From D towards DQG, one inequality at a time: BeSiH₂, (4e, 6o)

The model geometry is Cs, with these bond lengths in Å: Be–Si 1.99; each Si–H 1.66. Angles: H1–Si–H2 75°, H1–Si–Be 50°. H is the Coulomb Hamiltonian of 4 electrons in the 6 natural orbitals of a ¹A′ CASSCF/cc-pVDZ solution, with 8 inner orbitals (6 a′, 2 a″) kept full. This finite model is defined by its integrals in double precision, and its lower bounds say nothing about the continuum.

Orbitals (Cs labels; main atomic weights; outer means beyond the valence shells):
1 (a′): on Si; Si 3s 63%, Si 3p 28%
2 (a′): σ(Be–Si); Si 3p 50%, Be 2s 37%
3 (a′): mixed; Si 3p 42%, Be 2s 35%
4 (a′): mixed; Si 3p 36%, Be 2p 22%, non-valence 27%
5 (a″): σ*(Si–H); Si 3p 65%, H 1s 17%, non-valence 14%
6 (a′): outer Si d

The determinant Φ with occupations |220000⟩ lies at −304.5933 hartree. E is H's lowest singlet eigenvalue, in millihartree (mEh) from there, and −E will be called the correlation energy. Starting from the D lower bound, how much does each short violated inequality of type Q or G buy?

Energy bounds are rounded outwards (lower ones down, upper ones up). The gaps and percentages that follow come from the printed numbers.

⟨H⟩ is linear in the one- and two-electron density matrices (the moments), so its minimum under conditions that every state obeys is a lower bound, here certified in interval arithmetic. The minimizing moments are called the optimum. With annihilators a, occupations n = a†a and their total N, ⟨B†B⟩ ≥ 0 for any linear combination B of monomials aa (D), a†a† (Q) or a†a (G). The moments are spin-invariant, and obey the sum rules ⟨X(N − 4)⟩ = ⟨XS_z⟩ = 0 for X = 1 or a†a.

Full CI (65 ¹A′ functions) gives a state Ψ with the leading weights |220000⟩ 0.859, |202000⟩ 0.101, |020020⟩ 0.011, |111100⟩ 0.0073, |020200⟩ 0.0067, |110101⟩ 0.0030 and occupations 1.937, 1.775, 0.220, 0.029, 0.028, 0.011. Ψ proves E ≤ −64.20 and is numerically exact, so a lower bound's gap to that is its own slack. D gives E ≥ −340.8, a gap of 431% of the correlation energy, and DQG gives E ≥ −68.12 (6.1%, in 0.09 s). Each step below finds a few monomials that expose a violation in the last optimum, imposes the condition on all their combinations (a small block of its matrix), and minimizes again. Progress is given as a share of the way from D to DQG. Moments are uncertified, and those of the D optimum include the occupations 1.750, 1.715, 0.383, 0.113, 0.000, 0.038.

Step 1. The optimum violates Q on orbital 1 [on Si]. For B = a†₁↑a†₁↓, B†B = (1−n₁↑)(1−n₁↓) = 1 − n₁↑ − n₁↓ + n₁↑n₁↓ has the mean 0.024 in Ψ, but −0.468 in that optimum. Then E ≥ −328.2, up by 12.6, and 4.6% of the way.

Step 2. The optimum violates Q on orbitals 1 [on Si] and 2 [σ(Be–Si)]. Take B₁ = a†₁↑a†₁↓ and B₂ = a†₂↑a†₂↓.
rounded mean of | Ψ | after step 1
B₁†B₁ = (1−n₁↑)(1−n₁↓) = 1 − n₁↑ − n₁↓ + n₁↑n₁↓ | 0.024 | 0.000
B₂†B₂ = (1−n₂↑)(1−n₂↓) = 1 − n₂↑ − n₂↓ + n₂↑n₂↓ | 0.106 | −0.001
B₁†B₂ = a₁↓a₁↑a†₂↑a†₂↓ = a†₂↑a†₂↓a₁↓a₁↑ | 0.012 | −0.801
The last column's −0.001 for B₂ is already impossible, and the cross term makes it worse. For B = B₁ + B₂, ⟨B†B⟩ = 0.000 − 0.001 − 2×0.801 = −1.603, against 0.154 in Ψ. Then E ≥ −279.8, up by 48.4, and 22% of the way.

Step 3. The optimum violates G on orbitals 1 [on Si] and 2 [σ(Be–Si)]. Take B₁ = a†₁↑a₂↓ and B₂ = a†₂↑a₂↓.
rounded mean of | Ψ | after step 2
B₁†B₁ = (1−n₁↑)n₂↓ = n₂↓ − n₁↑n₂↓ | 0.024 | 0.072
B₂†B₂ = (1−n₂↑)n₂↓ = n₂↓ − n₂↑n₂↓ | 0.007 | 0.068
B₁†B₂ = −n₂↓a†₂↑a₁↑ | −0.004 | 0.432
In the last column the cross term's size exceeds the Cauchy–Schwarz limit √(0.072×0.068) = 0.070. For B = B₁ − B₂, ⟨B†B⟩ = 0.072 + 0.068 − 2×0.432 = −0.724, against 0.039 in Ψ. Then E ≥ −250.0, up by 29.8, and 33% of the way.

Step 4. The optimum violates Q on orbitals 1 [on Si], 2 [σ(Be–Si)] and 3 [mixed]. Take B₁ = a†₂↑a†₃↓ and B₂ = a†₁↑a†₁↓.
rounded mean of | Ψ | after step 3
B₁†B₁ = (1−n₂↑)(1−n₃↓) = 1 − n₂↑ − n₃↓ + n₂↑n₃↓ | 0.006 | 0.106
B₂†B₂ = (1−n₁↑)(1−n₁↓) = 1 − n₁↑ − n₁↓ + n₁↑n₁↓ | 0.024 | 0.068
B₁†B₂ = a₃↓a₂↑a†₁↑a†₁↓ = a†₁↑a†₁↓a₃↓a₂↑ | 0.000 | 0.235
In the last column the cross term's size exceeds the Cauchy–Schwarz limit √(0.106×0.068) = 0.085. For B = B₁ − B₂, ⟨B†B⟩ = 0.106 + 0.068 − 2×0.235 = −0.296, against 0.030 in Ψ. Then E ≥ −241.3, up by 8.7, and 36% of the way.

Step 5. The optimum violates G on orbitals 1 [on Si], 2 [σ(Be–Si)] and 3 [mixed]. Take B₁ = a†₁↓a₃↓ and B₂ = a†₁↑a₂↑.
rounded mean of | Ψ | after step 4
B₁†B₁ = (1−n₁↓)n₃↓ = n₃↓ − n₁↓n₃↓ | 0.009 | 0.069
B₂†B₂ = (1−n₁↑)n₂↑ = n₂↑ − n₁↑n₂↑ | 0.026 | 0.020
B₁†B₂ = a†₃↓a₁↓a†₁↑a₂↑ = −a†₁↑a†₃↓a₂↑a₁↓ | 0.000 | 0.165
In the last column the cross term's size exceeds the Cauchy–Schwarz limit √(0.069×0.020) = 0.037. For B = B₁ − B₂, ⟨B†B⟩ = 0.069 + 0.020 − 2×0.165 = −0.241, against 0.035 in Ψ. Then E ≥ −227.0, up by 14.3, and 42% of the way.

Step 6. The optimum violates G on orbitals 1 [on Si] and 4 [mixed]. Take B₁ = a†₁↑a₄↓ and B₂ = a†₁↑a₁↓.
rounded mean of | Ψ | after step 5
B₁†B₁ = (1−n₁↑)n₄↓ = n₄↓ − n₁↑n₄↓ | 0.010 | 0.070
B₂†B₂ = (1−n₁↑)n₁↓ = n₁↓ − n₁↑n₁↓ | 0.007 | 0.003
B₁†B₂ = (1 − n₁↑)a†₄↓a₁↓ | 0.000 | −0.165
In the last column the cross term's size exceeds the Cauchy–Schwarz limit √(0.070×0.003) = 0.014. For B = B₁ + B₂, ⟨B†B⟩ = 0.070 + 0.003 − 2×0.165 = −0.257, against 0.017 in Ψ. Then E ≥ −216.1, up by 10.9, and 46% of the way.

Step 7. The optimum violates G on orbitals 1 [on Si], 2 [σ(Be–Si)] and 3 [mixed]. Take B₁ = a†₂↑a₃↓ and B₂ = a†₁↑a₂↓.
rounded mean of | Ψ | after step 6
B₁†B₁ = (1−n₂↑)n₃↓ = n₃↓ − n₂↑n₃↓ | 0.106 | 0.181
B₂†B₂ = (1−n₁↑)n₂↓ = n₂↓ − n₁↑n₂↓ | 0.024 | 0.073
B₁†B₂ = a†₃↓a₂↑a†₁↑a₂↓ = −a†₁↑a†₃↓a₂↓a₂↑ | 0.000 | 0.278
In the last column the cross term's size exceeds the Cauchy–Schwarz limit √(0.181×0.073) = 0.115. For B = B₁ − B₂, ⟨B†B⟩ = 0.181 + 0.073 − 2×0.278 = −0.302, against 0.130 in Ψ. Then E ≥ −210.1, up by 6.0, and 48% of the way.

Step 8. The optimum violates Q on orbitals 2 [σ(Be–Si)] and 3 [mixed]. Take B₁ = a†₂↑a†₂↓ and B₂ = a†₂↑a†₃↓.
rounded mean of | Ψ | after step 7
B₁†B₁ = (1−n₂↑)(1−n₂↓) = 1 − n₂↑ − n₂↓ + n₂↑n₂↓ | 0.106 | 0.093
B₂†B₂ = (1−n₂↑)(1−n₃↓) = 1 − n₂↑ − n₃↓ + n₂↑n₃↓ | 0.006 | 0.013
B₁†B₂ = −(1 − n₂↑)a†₃↓a₂↓ | −0.001 | −0.174
In the last column the cross term's size exceeds the Cauchy–Schwarz limit √(0.093×0.013) = 0.035. For B = B₁ + B₂, ⟨B†B⟩ = 0.093 + 0.013 − 2×0.174 = −0.242, against 0.110 in Ψ. Then E ≥ −206.8, up by 3.3, and 49% of the way.

Step 9. The optimum violates Q on orbitals 1 [on Si], 2 [σ(Be–Si)] and 3 [mixed]. Take B₁ = a†₁↑a†₂↓ and B₂ = a†₂↑a†₃↓.
rounded mean of | Ψ | after step 8
B₁†B₁ = (1−n₁↑)(1−n₂↓) = 1 − n₁↑ − n₂↓ + n₁↑n₂↓ | 0.008 | 0.086
B₂†B₂ = (1−n₂↑)(1−n₃↓) = 1 − n₂↑ − n₃↓ + n₂↑n₃↓ | 0.006 | 0.042
B₁†B₂ = a₂↓a₁↑a†₂↑a†₃↓ = a†₂↑a†₃↓a₂↓a₁↑ | 0.000 | −0.151
In the last column the cross term's size exceeds the Cauchy–Schwarz limit √(0.086×0.042) = 0.060. For B = B₁ + B₂, ⟨B†B⟩ = 0.086 + 0.042 − 2×0.151 = −0.174, against 0.014 in Ψ. Then E ≥ −204.4, up by 2.4, and 50% of the way.

Step 10. The optimum violates Q on orbitals 1 [on Si], 2 [σ(Be–Si)] and 3 [mixed]. Take B₁ = a†₃↑a†₃↓, B₂ = a†₂↑a†₂↓ and B₃ = a†₁↑a†₁↓.
rounded mean of | Ψ | after step 9
B₁†B₁ = (1−n₃↑)(1−n₃↓) = 1 − n₃↑ − n₃↓ + n₃↑n₃↓ | 0.884 | 0.714
B₂†B₂ = (1−n₂↑)(1−n₂↓) = 1 − n₂↑ − n₂↓ + n₂↑n₂↓ | 0.106 | 0.142
B₃†B₃ = (1−n₁↑)(1−n₁↓) = 1 − n₁↑ − n₁↓ + n₁↑n₁↓ | 0.024 | 0.101
B₁†B₂ = a₃↓a₃↑a†₂↑a†₂↓ = a†₂↑a†₂↓a₃↓a₃↑ | −0.301 | −0.322
B₁†B₃ = a₃↓a₃↑a†₁↑a†₁↓ = a†₁↑a†₁↓a₃↓a₃↑ | −0.026 | −0.094
B₂†B₃ = a₂↓a₂↑a†₁↑a†₁↓ = a†₁↑a†₁↓a₂↓a₂↑ | 0.012 | −0.120
For B = B₁ + 2B₂ + 2B₃, the last column gives ⟨B†B⟩ = 0.714 + 4×0.142 + 4×0.101 − 4×0.322 − 4×0.094 − 8×0.120 = −0.938, against 0.192 in Ψ. Then E ≥ −199.3, up by 5.1, and 52% of the way.

Some later steps, taken in the same way:
step | type | the block's lowest eigenvalue | E ≥ | of the way | gap over −E
15 | G | −0.049 | −182.9 | 58% | 185%
20 | G | −0.028 | −173.4 | 61% | 170%
30 | G | −0.027 | −155.5 | 68% | 142%
40 | Q | −0.011 | −150.7 | 70% | 135%

At step 10, withdrawing the block of step 1, 2, 3, 4, 5, 6, 7, 8, 9 or 10 would cost under 0.1, under 0.1, 30.0, 6.1, 20.2, 16.9, 9.3, 1.6, 1.2 or 5.1 mEh. After step 40, the whole matrices still have an eigenvalue of −0.21 in Q and −0.49 in G.